Quantum free energy of scalar vibrations on the triangular lattice with two types of bond at T = 1/4

The infinite triangular lattice has a site at each integer (r₁,r₂). Sites that differ by (1,0) or (0,1) share a bond of type 1, and those that differ by (1,−1) share a bond of type 2. Each site has one displacement u, with mass 1 and a pinning energy (1/2)u². Bonds have energy ½κ(u − u′)², with κ = 1 on type 1 and 2 on type 2. With ħ and Boltzmann's constant 1, bound W, the excess of the quantum over the classical free energy per mode.

Bounds are rounded outwards (lower ones down, upper ones up), and the gaps between them come from the printed numbers.

W is the mean of g = T ln(sinh y/y), y = 2√x, over the eigenvalues x = ω² of D, the matrix of force constants. As a sum of T ln(1 + x/ν²) over Matsubara frequencies ν, g(x) has derivatives of alternating sign. The largest absolute row sum of D is 17, so x ≤ 17, and pinning gives x ≥ 1.

Summing the squares in a row of Dᵏ gives the diagonal of D²ᵏ.
D²: 9² + 2×2² + 4×1² = 93; D⁴: 93² + 2×34² + 4×14² + 6×4² + 2×2² + 4×1² = 11853; D⁶: 1029² + 2×480² + 4×168² + 2×96² + 4×93² + 2×42² + 4×15² + 4×12² + 2×8² + 4×6² + 4×3² + 4×1² = 1690881.

For k = 0, 1, …, the moments mₖ = ⟨xᵏ⟩ begin 1, 9, 93, 1029, 11853, 140229, 1690881, 20680137. The means of (17 − x)xᵏ begin 8, 60, 552, 5640, 61272, 693012. Those of (x − 1)xᵏ begin 8, 84, 936, 10824, 128376, 1550652, and with both factors 52, 492, 5088, 55632.

A Gauss, Radau or Lobatto rule replaces the spectrum by a few weighted nodes with the same moments up to order K, fixing none, one or both ends of x's range as nodes. The others are the roots of a polynomial that is orthogonal under the weight which vanishes at those ends. The rule integrates a Hermite interpolant of g, whose remainder has one sign, so rules with a node at 1 give lower bounds and the others upper bounds.
K = 1: Lobatto gives (1/2) g(1) + (1/2) g(17) ≈ 0.074 + 0.680, so W ≥ 0.754.
   Gauss gives g(9), so W ≤ 0.879.
K = 2: Radau gives (3/19) g(1) + (16/19) g(21/2) ≈ 0.023 + 0.825, so W ≥ 0.848.
   Radau gives (16/19) g(15/2) + (3/19) g(17) ≈ 0.64915 + 0.21487, so W ≤ 0.865.
K = 3: Lobatto gives (51/440) g(1) + 0.81521 g(123/13) + (27/392) g(17) ≈ 0.0172 + 0.7423 + 0.0937, so W ≥ 0.8532.
   Gauss, from the roots of x² − 16x + 51, gives 0.36132 g(8 − √13) + 0.638675 g(8 + √13) ≈ 0.18661 + 0.67082, so W ≤ 0.8575.
K = 4: Radau, from the roots of 9x² − 166x + 690, gives (33/533) g(1) + 0.4195065 g((83 − √679)/9) + 0.51858 g((83 + √679)/9) ≈ 0.009213 + 0.285467 + 0.561158, so W ≥ 0.85583.
   Radau, from the roots of 17x² − 250x + 702, gives 0.29010 g(3.7792) + 0.685721 g(10.9267) + (11/455) g(17) ≈ 0.13320 + 0.69073 + 0.03290, so W ≤ 0.85683.
K = 5: Lobatto, from the roots of 469x² − 8116x + 30900, gives 0.05141 g(1) + 0.35936 g(5.6558) + 0.579478 g(11.6491) + 0.009747 g(17) ≈ 0.00765 + 0.22493 + 0.61023 + 0.01326, so W ≥ 0.85607.
   Gauss, from the roots of 11x³ − 255x² + 1704x − 2940, gives 0.16273 g(2.668) + 0.4235343 g(8.015159) + 0.413734 g(12.4987) ≈ 0.056483 + 0.342559 + 0.457341, so W ≤ 0.85639.
K = 6: Radau, from the roots of 370x³ − 9501x² + 74354x − 169710, gives 0.0324155 g(1) + 0.2069234 g(4.039607) + 0.40651877 g(8.9446896) + 0.3541423 g(12.69408) ≈ 0.0048236 + 0.1001025 + 0.3556738 + 0.3956555, so W ≥ 0.856255.
   Radau, from the roots of 1594x³ − 35207x² + 221266x − 353982, gives 0.140597 g(2.44702) + 0.387484 g(7.43634) + 0.4687359 g(12.20385) + 0.003183 g(17) ≈ 0.045446 + 0.296854 + 0.509707 + 0.004332, so W ≤ 0.856339.

Gaps are relative to the last row's midpoint, W ≈ 0.856, and K = 9 is skipped.
K | W ≥ | W ≤ | gap/W
6 | 0.856255 | 0.856339 | 0.0098%
7 | 0.856273 | 0.856301 | 0.0033%
8 | 0.8562882 | 0.8562965 | 0.00097%
10 | 0.85629144 | 0.85629233 | 0.00010%
11 | 0.85629162 | 0.85629193 | 3.6×10⁻⁵%
These rules and 20 exact moments took 0.05 s. The Wigner–Kirkwood series begins 3/2 − 31/15 + 784/135 − 3512/175 ≈ −14.83, with growing terms. At K = 8, knowing only x ≤ 34 gives W ≤ 0.8562986, and having no ceiling W ≤ 0.8563008, which multiply the gap by 1.3 and 1.5. A floor of 0 in place of 1 gives W ≥ 0.8562824, which multiplies it by 1.7.

The derivatives of √x and ln x alternate too, so the K = 11 rules put the zero-point energy per mode at 1.463260 ≤ ⟨ω⟩/2 ≤ 1.463277. Applied to T ln(2 sinh y), which includes the classical T ln(ω/T), they give the whole free energy per mode, 1.463147 ≤ f ≤ 1.463171.